N-representability conditions beyond T1 and T2: H₆⁻ on a cubic lattice with spacing 1.45 Å

H₆⁻, on the sites (0,0,2), (0,0,3), (0,1,0), (0,1,1), (0,1,2), (1,1,2) of a cubic lattice with spacing 1.45 Å. We keep all 7 electrons, in 6 atom-centred combinations of ROHF/STO-6G orbitals of the doublet. They are 1 = s(H1), 2 = s(H2), 3 = s(H3), 4 = s(H4), 5 = s(H5), 6 = s(H6).

H = Σ h_pq E_pq + ½ Σ (pq|rs)(E_pq E_rs − δ_qr E_ps), where E_pq = a_p†a_q + b_p†b_q, and a and b annihilate up and down electrons. Our bounds are for this finite model, defined by these rounded integrals, with h_pq = h_qp, (pq|rs) = (qp|rs) = (rs|pq) and all others zero. Repulsion integrals under 2 were replaced by their mean field. All energies are in millihartree.
h11 = −1805, h22 = −1539, h33 = −1416, h44 = −1810, h55 = −1906, h66 = −1674, h12 = −127, h13 = 2, h14 = −23, h15 = −127, h16 = −22, h23 = −3, h24 = 11, h25 = −23, h26 = −8, h34 = −126, h35 = 20, h36 = 1, h45 = −123, h46 = −24, h56 = −126
(11|11) = 819, (11|22) = 345, (11|33) = 162, (11|44) = 256, (11|55) = 347, (11|66) = 252, (22|22) = 798, (22|33) = 114, (22|44) = 162, (22|55) = 254, (22|66) = 207, (33|33) = 797, (33|44) = 349, (33|55) = 179, (33|66) = 161, (44|44) = 822, (44|55) = 351, (44|66) = 254, (55|55) = 838, (55|66) = 345, (66|66) = 799
(12|12) = 5, (15|15) = 4, (34|34) = 5, (45|45) = 5, (56|56) = 4
(11|12) = −9, (11|14) = −3, (11|15) = −4, (11|16) = −4, (11|34) = −2, (11|45) = 2, (22|12) = −5, (22|14) = −2, (22|15) = 3, (22|24) = 2, (22|25) = −3, (22|26) = −2, (22|45) = −3, (22|56) = 2, (33|34) = −8, (33|35) = 2, (33|45) = −4, (44|12) = −2, (44|14) = −4, (44|15) = 3, (44|24) = 2, (44|25) = −3, (44|34) = −10, (44|35) = −3, (44|45) = −4, (44|46) = −3, (44|56) = 2, (55|12) = 2, (55|15) = −6, (55|25) = −4, (55|34) = −6, (55|35) = 2, (55|45) = −9, (55|56) = −8, (66|15) = 2, (66|16) = −2, (66|26) = −2, (66|34) = −2, (66|46) = −3, (66|56) = −3

We want a narrow window on the energy E of the lowest doublet. What should we reach for if even the three-index conditions T1 and T2 aren't enough? The variational 2-RDM (two-electron reduced density matrix) lower bound, or bootstrap, is a semidefinite program. Its unknowns are the one- and two-body moments (expectation values), and it minimizes ⟨H⟩ under conditions that the true state meets. The moments that it finds, the minimizer, need not be those of any state. They can be taken real, and averaged over spin rotations. For an open shell, averaging over rotations makes the program smaller but the bound weaker. We start with the sum rules ⟨N⟩ = 7, ⟨E_pq N⟩ = 7⟨E_pq⟩ and ⟨S²⟩ = ¾, and with ⟨O†O⟩ ≥ 0 for every O that removes two electrons (the P condition), adds two (Q) or moves one (G). Once we have added the three-index conditions, we set a target for the gap. At each step we try several further conditions, and keep the cheapest that meets the target, or else the cheapest that gains at least two thirds as much as the best.

For orbital 1, say, α1 = a1†a1, β1 = b1†b1, α1′ = 1 − α1, n1 = E11, m1 = 2 − n1, q1 = n1 − 1, S1 is its spin, and s1 projects on single occupation. A configuration lists the number of electrons in each orbital. The upper bound comes from a trial state, here the lowest doublet eigenvector, at −6622.977. Its main configurations, with their weights rounded down, are 111121 15.0%, 112111 13.4%, 111211 10.9%, 111112 9.2%, 211111 7.0%, 112021 6.0%. Numbers are computed in floating point unless they are called proved. Proved bounds are rounded outwards. Unproved energies and gains can be off by 1 in their last digit, as we round them so that they add up. Working uses the printed numbers, an expectation value given without working uses the unrounded moments, and a 0 may be a small number rounded.

P, Q and G give −6653.620, which leaves a gap of 30.643. We show a few of the moments, rounded, in units of 10⁻³. We mostly pick ones that differ a lot from the trial state's, or that a test below depends on.
moment | meaning | trial state | minimizer
q1 | excess electrons in s(H1) | 43 | 105
q2 | excess electrons in s(H2) | 165 | 211
s4 | s(H4) singly occupied | 649 | 696
S1·S2 | spin correlation of s(H1) and s(H2) | −456 | −370
S5·S6 | spin correlation of s(H5) and s(H6) | −105 | −228
E65 | an electron from s(H5) to s(H6) | 424 | 480
E43m3 | an electron from s(H3) to s(H4), times holes in s(H3) | 166 | 148
Against the trial state, the minimizer changes the terms of H that move no electrons by −57.91. Among the others, it saves most on moving an electron from s(H5) to s(H6) (−13.91), then an electron from s(H2) to s(H5) (−5.16).

Erdahl's T1 condition is ⟨O†O + OO†⟩ ≥ 0 for any sum O of products of three annihilators. The three-body terms cancel. T2 is like T1, but for products of a creator followed by two annihilators. The negative eigenvalues of the whole T1 matrix, over spin orbitals, add up to −761 in those units, with most weight on products of the orbitals 345 (7%), 112 (5%), 122 (5%) and 566 (4%). Those of T2 add up to −3320, led by 5†34 (2%), 3†45 (2%), 5†56 (2%) and 4†34 (2%).

To find the numbered tests, we scan thousands of simple inequalities at the minimizer, and pick a few that it breaks, favouring short ones with a large estimated gain.

(1) This tests the amplitude for moving an electron from s(H3) to s(H4) with the T1 operators u = a3a4b4, v = a3b3a4 and w = a4b4a5, writing (u,v) for ⟨u†v + vu†⟩.
(u,u) = ⟨α3α4β4 + α3′α4′β4′⟩ = ⟨1 − α3 − α4 − β4 + α3α4 + α3β4 + α4β4⟩ = 1000 − 643 − 543 − 543 + 190 + 417 + 195 = 73
(v,v) = ⟨α3β3α4 + α3′β3′α4′⟩ = ⟨1 − α3 − β3 − α4 + α3β3 + α3α4 + β3α4⟩ = 1000 − 643 − 643 − 543 + 310 + 190 + 417 = 88
(w,w) = ⟨α4β4α5 + α4′β4′α5′⟩ = ⟨1 − α4 − β4 − α5 + α4β4 + α4α5 + β4α5⟩ = 1000 − 543 − 543 − 570 + 195 + 225 + 339 = 103
(u,v) = ⟨b4†b3 − b4†b3α3 − b4†b3α4⟩ = 330 − 256 − 176 = −102
(u,w) = ⟨−a5†a3 + a5†a3α4 + a5†a3β4⟩ = −(−136) + (−152) + (−37) = −53
(v,w) = ⟨−a5†b4†b3a3⟩ = 36
For O = 4u + 3v + w, (O,O) = 16(73) + 9(88) + 103 + 24(−102) + 8(−53) + 6(36) = −593, which is impossible. The trial state gives 118.

(2) X = q1 + q2, the electrons in s(H1) and s(H2) less 2, takes integer values, so X² ≥ X.
⟨X⟩ = ⟨q1 + q2⟩ = 105 + 211 = 316
⟨X²⟩ = ⟨2 − s1 − s2 + 2 q1q2⟩ = 2000 − 739 − 738 + 2(−129) = 265
⟨½X(X − 1)⟩ = ½(265) − ½(316) = −25.5, which is impossible. The trial state gives 9.2.

T2′ extends T2 by letting each of its two squares add its own single annihilators, on any of the same orbitals, to O.
Adding all of T1, which costs 2695, leaves 7.079. Adding all of T2′ as well, which costs 30201, leaves 1.084.

Step 1. Together they give −6624.061, which leaves a gap of 1.084. We set a target of 0.05. The unit is now 10⁻⁴.
moment | meaning | trial state | minimizer
q2q4 | excess electrons in s(H2) times excess electrons in s(H4) | 23 | 105
S4·S6 | spin correlation of s(H4) and s(H6) | 120 | 96
S5·S6 | spin correlation of s(H5) and s(H6) | −1050 | −1138
E52 | an electron from s(H2) to s(H5) | −1918 | −1866
E65 | an electron from s(H5) to s(H6) | 4237 | 4300
Against the trial state, the minimizer changes the terms of H that move no electrons by −2.41. Among the others, it saves most on moving an electron from s(H5) to s(H6) (−1.55).

We can ask that a few orbitals have a positive reduced density matrix, with only the electron numbers and spins that the other orbitals can complete. Its higher moments are new unknowns, shared with any other condition on those orbitals. Three-positivity is ⟨O†O⟩ ≥ 0 for every O with terms of degree one and three, with the three-body moments as new unknowns.
A condition's cost is its number of Lagrange multipliers: one for an equation or inequality, and r(r + 1)/2 for each spin block with r rows, which makes 2034 for P, Q and G. Its least eigenvalue is that of its matrix at the current minimizer, in the moments' units, with a row for each distinct product of operators. Its gain is the rise in the bound when we add it and solve again. A density matrix has a row for each allowed state. Higher moments are chosen to make the least eigenvalue as large as possible, even where kept conditions share them.
To search for good orbitals for a type and size of condition, we find its least eigenvalue on up to 20 sets, and try those where it is lowest.
condition | cost | least eigenvalue | gain
density matrix of {3,4,5} | 104 | −0.27 | 0.110
density matrix of {1,2,4,5} | 846 | −0.18 | 0.225
density matrix of {1,2,5,6} | 846 | −0.21 | 0.235
density matrix of {3,4,5,6} | 846 | −0.23 | 0.251
density matrices of all triples | 2080 | −0.27 | 0.140
three-positivity on {1,2,5,6} | 5732 | −1.8 | 0.081
three-positivity on {1,2,4,5,6} | 21330 | −4.1 | 0.365
three-positivity on {1,3,4,5,6} | 21330 | −4.5 | 0.414
We keep three-positivity on {1,3,4,5,6}, and the gap falls to 0.670.

Step 2.
moment | meaning | trial state | minimizer
q2q4 | excess electrons in s(H2) times excess electrons in s(H4) | 23 | 65
S1·S6 | spin correlation of s(H1) and s(H6) | −143 | −161
S5·S6 | spin correlation of s(H5) and s(H6) | −1050 | −1102
E51 | an electron from s(H1) to s(H5) | 3949 | 3959
E65 | an electron from s(H5) to s(H6) | 4237 | 4268

The Brillouin conditions are ⟨[H, E_pq]⟩ = 0, which holds in any eigenstate.
condition | cost | least eigenvalue | gain
Brillouin conditions | 15 | – | 0.001
density matrix of {1,2,5} | 104 | −0.11 | 0.012
density matrix of {1,2,3,5} | 846 | −0.10 | 0.147
density matrix of {1,2,4,5} | 846 | −0.13 | 0.203
density matrix of {1,2,5,6} | 846 | −0.16 | 0.194
three-positivity on {1,2,5,6} | 5732 | −1.2 | 0.060
three-positivity on {1,2,3,4,5} | 21330 | −2.5 | 0.212
three-positivity on {1,2,4,5,6} | 21330 | −2.7 | 0.253
We keep the density matrix of {1,2,4,5}, and the gap falls to 0.467.

Step 3.
moment | meaning | trial state | minimizer
S1·S6 | spin correlation of s(H1) and s(H6) | −143 | −164
S2·S6 | spin correlation of s(H2) and s(H6) | 476 | 500
S5·S6 | spin correlation of s(H5) and s(H6) | −1050 | −1097
E51 | an electron from s(H1) to s(H5) | 3949 | 3963
E65 | an electron from s(H5) to s(H6) | 4237 | 4267

condition | cost | least eigenvalue | gain
density matrix of {3,4,5} | 104 | 0 | 0.009
density matrix of {1,2,3,6} | 846 | −0.03 | 0.014
density matrix of {1,2,4,6} | 846 | −0.03 | 0.031
density matrix of {1,2,5,6} | 846 | −0.11 | 0.092
three-positivity on {1,2,5,6} | 5732 | −0.22 | 0.011
three-positivity on {1,2,3,5,6} | 21330 | −1.2 | 0.079
three-positivity on {1,2,4,5,6} | 21330 | −1.4 | 0.122
We keep the density matrix of {1,2,5,6}, and the gap falls to 0.375.

We stop here, as the program now has too many unknowns.

These three additions cost 23022, and fall short of the target. Leaving out each addition in turn would lose 0.363, 0.101 and 0.092. With our additions but without T2′, the gap would be 0.933. For the member of the multiplet with Sz = S, which S₊ annihilates, instead of the average over rotations, P, Q, G, T1 and T2′ alone would leave 0.274.

For the conditions that we kept, the Lagrange multipliers write H as a constant plus terms with nonnegative expectation values (a sum-of-squares certificate, too long to print). Rounding them and the trial state, checking in exact arithmetic and rounding the result outwards proves −6623.353 ≤ E ≤ −6622.976.
Evaluating the certificate in the trial state shows where the remaining gap is, rounded so as to add up: 0.012 in Q, 0.020 in all of T1, 0.144 in all of T2′, 0.138 in three-positivity on {1,3,4,5,6}, 0.030 in the density matrix of {1,2,4,5} and 0.031 in the density matrix of {1,2,5,6}. The other conditions have under 0.001 each.